A donor in a parabolic well and a parallel magnetic field

The confinement has ω_x = 0.25, and B = 0.2 lies along z. In effective atomic units and without spin, H = ½(p + A)² + 0.03125x² − 1/r, with A = (0, 0.2x, 0). Enclose E, the lowest level with even parity under (x, y) → (−x, −y) and even parity under z → −z, in the 3D continuum.

Bounds, including intermediate ones, are rounded outwards (lower ones down, upper ones up). Gaps and percentages come from the printed numbers.

Expanded, H = H₀ − 1/r with H₀ = ½p² + 0.05125x² + 0.2x p_y. Its normal modes have Ω⁴ − 0.1025Ω² = 0, or Ω = 0 and 0.3202, and motion along z is free. So its spectrum in the sector starts at E₀ ≈ 0.1601.

By the diamagnetic inequality, 0.49(p + A)² − 1/r ≥ −0.5/0.98. The rest of H is at least 0.0177, so E ≥ −0.4926. Giving 0.3p² to the attraction puts its level n = 1 at −0.5/0.6. Then H₀ − 0.3p² has Ω⁴ − 0.041Ω² = 0, or Ω = 0 and 0.2025, so it's at least 0.1012. Together, E ≥ −0.7322. From above, the trial function e^(−λr) with nℓ, m = 1s, 0 has ⟨H⟩ = 0.5λ² − λ + 0.05125/λ², and λ = 1.1 gives E ≤ −0.4526.

To prove E ≥ ε, show that H − ε has no negative eigenvalue. For a share t of the kinetic energy, write H − ε = [t(p² + λ²)/2 − 1/r] + W. The bracket is diagonal in the Sturmians, which are Coulomb functions with the common exponent λ and ⟨1/r⟩ = 1. Its entries are tλn − 1, with n = radial nodes + ℓ + 1, so only the first few are negative. If W ≥ 0, then W ≥ WP(PWP)⁻¹PW for any projector P (Aronszajn), and with P on a few Sturmians that leaves a finite matrix. For one function φ, with w = ⟨s, Wφ⟩ on each Sturmian s, the determinant changes sign, so that one negative eigenvalue is lifted, if ⟨φ, Wφ⟩ + Σw²/(tλn − 1) < 0. Sturmians left out of a table have w = 0.

Take t = 0.6, λ = 1.2 and ε = −0.481. Then H₀ − 0.3p² has Ω⁴ − 0.041Ω² = 0, or Ω = 0 and 0.20248, so it's at least 0.10124. That is at least ε + tλ²/2 = −0.049, so W ≥ 0. For the single Sturmian φ with nℓ, m = 1s, 0,
  Wφ = [0.48/r − 0.239 + 0.05125x² + 0.2x p_y]φ.
The table has each operator's element between s and φ at λ = 1. By scaling, w is their sum with the weights −0.239/1.2 ≈ −0.19917, 0.05125/1.2³ ≈ 0.029659 and 0.2/1.2 ≈ 0.16667, plus 0.48 for s = φ.
s (nℓ, m) | overlap | x² | x p_y | w | tλn − 1 | w²/(tλn − 1)
1s, 0 | 1 | 1 | 0 | 0.3105 | −0.28 | −0.3443
2s, 0 | −√2/2 | −3√2/2 | 0 | 0.07792 | 0.44 | 0.01380
3s, 0 | 0 | √3 | 0 | 0.05137 | 1.16 | 0.0023
3d, 2 | 0 | 3/2 | 1/2 | 0.1278 | 1.16 | 0.01408
3d, 0 | 0 | −√6/2 | 0 | −0.03632 | 1.16 | 0.0011
3d, −2 | 0 | 3/2 | −1/2 | −0.03885 | 1.16 | 0.0013
4s, 0 | 0 | −1/2 | 0 | −0.01483 | 1.88 | 1.2e-4
4d, 2 | 0 | −√6/4 | 0 | −0.01816 | 1.88 | 1.8e-4
4d, 0 | 0 | 1/2 | 0 | 0.01483 | 1.88 | 1.2e-4
4d, −2 | 0 | −√6/4 | 0 | −0.01816 | 1.88 | 1.8e-4
The last column and ⟨φ, Wφ⟩ = 0.3105 add up to −6.2e-4 < 0. That lifts the bracket's only negative entry, so E ≥ −0.481.

A mixture φ = Σ c·s does better, at t = 0.51, λ = 1.5 and ε = −0.471. Then H₀ − 0.255p² has Ω⁴ − 0.05023Ω² = 0, or Ω = 0 and 0.2241, so it's at least 0.11205. That covers ε + tλ²/2 = 0.10275. With ⟨X⟩ for ⟨s, Xφ⟩ at λ = 1.5,
  w = ⟨s, Wφ⟩ = 0.735·n·c − 0.654⟨1⟩ + 0.05125⟨x²⟩ + 0.2⟨x p_y⟩.
s (nℓ, m) | c | ⟨1⟩ | ⟨x²⟩ | ⟨x p_y⟩ | w | tλn − 1 | w²/(tλn − 1)
1s, 0 | 5 | 3.805 | 2.110 | 0 | 1.295 | −0.235 | −7.136
2s, 0 | −1 | −3.6904 | −5.2168 | 0 | 0.6762 | 0.53 | 0.8627
3s, 0 | 0 | 0.8165 | 5.469 | 0 | −0.2537 | 1.295 | 0.050
3d, 2 | 0 | 0 | 3.794 | 2.138 | 0.6220 | 1.295 | 0.2988
3d, 0 | 0 | 0 | −3.097 | 0 | −0.1587 | 1.295 | 0.019
3d, −2 | 0 | 0 | 3.794 | −2.138 | −0.2332 | 1.295 | 0.042
4s, 0 | 0 | 0 | −2.626 | 0 | −0.1346 | 2.06 | 0.0088
4d, 2 | 0 | 0 | −2.447 | −0.5774 | −0.2409 | 2.06 | 0.028
4d, 0 | 0 | 0 | 1.998 | 0 | 0.1024 | 2.06 | 0.0051
4d, −2 | 0 | 0 | −2.447 | 0.5774 | −0.009929 | 2.06 | 4.8e-5
5s, 0 | 0 | 0 | 0.4685 | 0 | 0.02401 | 2.825 | 2.0e-4
5d, 2 | 0 | 0 | 0.4801 | 0 | 0.02461 | 2.825 | 2.1e-4
5d, 0 | 0 | 0 | −0.3920 | 0 | −0.02009 | 2.825 | 1.4e-4
5d, −2 | 0 | 0 | 0.4801 | 0 | 0.02461 | 2.825 | 2.1e-4
Here Σ cw = 5.799 and the last column sums to −5.821. Their total is negative, so E ≥ −0.471.

Now P takes all Sturmians with n ≤ N. The upper bound is Rayleigh–Ritz's in the same shells, with its own λ, and both are checked in interval arithmetic.
N | functions | λ | t | lower | upper | gap/binding | seconds, given λ
1 | 1 | 1.4 | 0.59 | −0.478 | −0.452 | 0.042 | 0.01
2 | 2 | 1.4 | 0.58 | −0.4690 | −0.454 | 0.024 | 0.01
3 | 6 | 1.4 | 0.58 | −0.46519 | −0.46385 | 0.0021 | 0.01
5 | 19 | 1.4 | 0.579 | −0.464652 | −0.464557 | 1.5e-4 | 0.03
7 | 44 | 1.4 | 0.579 | −0.4646200 | −0.4646123 | 1.2e-5 | 0.04
10 | 110 | 1.4 | 0.57 | −0.46461624 | −0.46461578 | 7.4e-7 | 0.05
With E₀ ≈ 0.160078106, the binding energy obeys 0.62469388 ≤ E₀ − E ≤ 0.62469435, and relative gaps use its lower end. The earlier lower bounds fall short of the best upper one by 4.5% (diamagnetic inequality), 43% (shared kinetic energy), 2.6% (one-function projection) and 1.0% (mixture). For a host like ZnO (mass 0.27, permittivity 8) the energy unit is 115 meV, so this level lies about 71.8 meV below E₀ at 53.5 T.

Perturbation theory from −1/2 adds 0.05125 at first order, and −0.009412 (ℓ = 0) and −0.01876 (ℓ = 2) at second order. Its total, −0.4769, is below the best lower bound by 2.0% of the binding energy.

Keeping only the lowest angular momenta, at N = 7 and the same λ, with t searched afresh:
max ℓ | its weight in ψ at N = 10 (uncertified) | lower | upper
0 | 0.9904 | −0.4681 | −0.4548
2 | 0.0093 | −0.46477 | −0.46425
4 | 2.2e-4 | −0.464630 | −0.464593

The best Ritz function's moments (uncertified), with the first trial's in brackets, are ⟨1/r⟩ ≈ 1.06 (1.10), ⟨x²⟩ ≈ 0.749 (0.826), ⟨y²⟩ ≈ 0.884 (0.826), ⟨z²⟩ ≈ 0.910 (0.826) and ⟨L_z⟩ ≈ 0.0122 (0).

Varying B:
B | E₀ | binding at least | at most
0.07 | 0.1298 | 0.60166 | 0.60167
0.14 | 0.1433 | 0.61205 | 0.61206
0.2 | 0.1601 | 0.62469 | 0.62470
0.28 | 0.1877 | 0.64465 | 0.64469

The sector's lowest level of H + gx² is concave in g, and its slope is the mean ⟨x²⟩. So the chords between lower bounds at ±g and E ≤ −0.46461578 enclose that mean.
g | lower at g | lower at −g | mean ≥ | ≤
0.009 | −0.45801246 | −0.47151784 | 0.733 | 0.767
0.0009 | −0.46394332 | −0.46529209 | 0.7471 | 0.7515
0.00009 | −0.46454882 | −0.46468369 | 0.744 | 0.755